Effective mass along ∇x from the ground state's density, in a body-centred cubic lattice with space group Im3̄m

In the infinite continuum, H = −∇² + (∇²√ρ)/√ρ has ground state √ρ, where

ρ = 1 + 0.04 C₁ − 0.04 C₂ − 0.06 C₃
C₁ = cos(x + y) + cos(x − y) + cyclic
C₂ = cos 2x + cos 2y + cos 2z
C₃ = cos(2x + 2y) + cos(2x − 2y) + cyclic

For small k along ∇x the lowest band is φ|k|². Bound φ = m/m*, which is also a mean-field condensate's superfluid fraction at this density. “+ cyclic” adds the two images, under x → y → z → x, of all the terms before it in its sum.

Bounds are rounded outwards (lower ones down, upper ones up). Percentages come from the printed numbers.

For periodic u, the state √ρ exp(iκ(x + u)) has energy κ²J, where J = ⟨ρ|∇(x + u)|²⟩ is a mean over the cell. The best u is exact to order κ², so φ = min J. Subdividing the cell proves 0.43 ≤ ρ ≤ 1.2, so φ ≥ 0.43. By Cauchy–Schwarz, any conserved current also gives a lower bound. A uniform one gives φ ≥ 1/⟨1/ρ⟩ ≥ 0.97, and straight streamlines (Leggett) the mean of each line's harmonic mean, φ ≥ 0.98. At fixed x, ρ averages to 1 − 0.04 cos 2x, so the best u(x) gives the harmonic mean of that, φ ≤ 0.9993.

Any u has a residual r = ∇·ρ∇(x + u), and correcting it would lower J by exactly ⟨r (−∇·ρ∇)⁻¹ r⟩. Replacing ρ there by its extremes puts the minimum between J − R/0.43 and J − R/1.2, where R = ⟨r (−∇²)⁻¹ r⟩. These 18 waves are needed, with −∇²f = tf:

wave | t | mean square
f₁ = sin x cos y + sin x cos z | 2 | 1/2
f₂ = sin 2x | 4 | 1/2
f₃ = sin 2x cos 2y + sin 2x cos 2z | 8 | 1/2
f₄ = sin 2x cos y cos z | 6 | 1/8
f₅ = sin x cos 2y cos z + sin x cos y cos 2z | 6 | 1/4
f₆ = sin 3x cos y + sin 3x cos z | 10 | 1/2
f₇ = sin x cos 3y + sin x cos 3z | 10 | 1/2
f₈ = sin 2x cos 2y cos 2z | 12 | 1/8
f₉ = sin 3x cos 2y cos z + sin 3x cos y cos 2z | 14 | 1/4
f₁₀ = sin 2x cos 3y cos z + sin 2x cos y cos 3z | 14 | 1/4
f₁₁ = sin x cos 3y cos 2z + sin x cos 2y cos 3z | 14 | 1/4
f₁₂ = sin 4x | 16 | 1/2
f₁₃ = sin 3x cos 3y + sin 3x cos 3z | 18 | 1/2
f₁₄ = sin 4x cos 2y + sin 4x cos 2z | 20 | 1/2
f₁₅ = sin 2x cos 4y + sin 2x cos 4z | 20 | 1/2
f₁₆ = sin 4x cos 2y cos 2z | 24 | 1/8
f₁₇ = sin 2x cos 4y cos 2z + sin 2x cos 2y cos 4z | 24 | 1/4
f₁₈ = sin 4x cos 4y + sin 4x cos 4z | 32 | 1/2

∇x·∇C₁ = −2 f₁, ∇x·∇C₂ = −2 f₂ and ∇x·∇C₃ = −4 f₃. So u = 0 has r = −0.08 f₁ + 0.08 f₂ + 0.24 f₃ and R = 0.08²×(1/2)/2 + 0.08²×(1/2)/4 + 0.24²×(1/2)/8 ≈ 0.006000, giving 0.9860 ≤ φ ≤ 0.9950. Next vary u in f₁, f₂ and f₃.

−∇·(C₁∇f₁) = f₁ + 2 f₂ + 2 f₃ + 6 f₄ + 3 f₅
−∇·(C₂∇f₁) = 2 f₅ + 2 f₆ + 2 f₇
−∇·(C₃∇f₁) = f₁ + f₆ − f₇ + 4 f₉ + 4 f₁₁ + 3 f₁₃
−∇·(C₁∇f₂) = 2 f₁ + 8 f₄ + 6 f₆
−∇·(C₂∇f₂) = 4 f₃ + 4 f₁₂
−∇·(C₃∇f₂) = 8 f₈ + 8 f₁₄
−∇·(C₁∇f₃) = 2 f₁ + 12 f₄ + 6 f₅ + 4 f₆ + 4 f₇ + 10 f₉ + 10 f₁₀ + 6 f₁₃
−∇·(C₂∇f₃) = 4 f₂ + 16 f₈ + 6 f₁₄ + 6 f₁₅
−∇·(C₃∇f₃) = 4 f₃ + 8 f₁₂ + 24 f₁₆ + 12 f₁₇ + 8 f₁₈

With coefficients c₁, c₂ and c₃, J = 1 + 0.08 c₁ − 0.08 c₂ − 0.24 c₃ + 0.99 c₁² + 0.08 c₁c₂ + 0.08 c₁c₃ + 2 c₂² − 0.16 c₂c₃ + 3.88 c₃². Near its minimum, u = −0.043 f₁ + 0.022 f₂ + 0.032 f₃ has J ≈ 0.993593 and
r = 0.00082 f₁ + 0.00056 f₂ − 0.00136 f₃ − 0.01208 f₄ − 0.00596 f₅ − 0.01642 f₆ − 0.00598 f₇ + 0.03104 f₈ − 0.02312 f₉ − 0.0128 f₁₀ − 0.01032 f₁₁ + 0.01888 f₁₂ − 0.01542 f₁₃ + 0.01824 f₁₄ + 0.00768 f₁₅ + 0.04608 f₁₆ + 0.02304 f₁₇ + 0.01536 f₁₈.
Then R ≈ 9.23×10⁻⁵ (its largest parts being 15% from f₆, 12% from f₁₂ and 12% from f₁₆), so 0.99337 ≤ φ ≤ 0.99352. The best u has the symmetry of ∇x·∇ρ, and all such waves up to a cutoff give:

symmetrized waves in u | J ≤ | φ ≥ | φ ≤ | width/(1 − φ) | time
5 with t ≤ 8 | 0.99359 | 0.99338 | 0.99352 | 2.1% | 1 ms
11 with t ≤ 14 | 0.993548 | 0.993420 | 0.993502 | 1.3% | 0.9 ms
26 with t ≤ 26 | 0.993490 | 0.993471 | 0.993483 | 0.18% | 6 ms
59 with t ≤ 50 | 0.99348097 | 0.99348016 | 0.99348068 | 0.0080% | 2 ms
137 with t ≤ 90 | 0.99348054 | 0.99348052 | 0.99348054 | 0.00031% | 7 ms

So 1.00656224 ≤ m*/m ≤ 1.00656227. Second order in ρ − 1 gives 1 − 0.006000, which is provably too high, by about 8.0% of 1 − φ.

Changing the modulation gives:

ρ | second order | certified φ
1 + 0.02 C₁ − 0.02 C₂ − 0.03 C₃ | 0.99850 | [0.99844, 0.99845]
1 − 0.02 C₁ + 0.02 C₂ + 0.03 C₃ | 0.99850 | [0.99854, 0.99855]
1 − 0.04 C₂ − 0.06 C₃ | 0.99560 | [0.99532, 0.99533]
1 + 0.04 C₁ − 0.06 C₃ | 0.99480 | [0.99451, 0.99452]
1 + 0.04 C₁ − 0.04 C₂ | 0.99760 | [0.99755, 0.99756]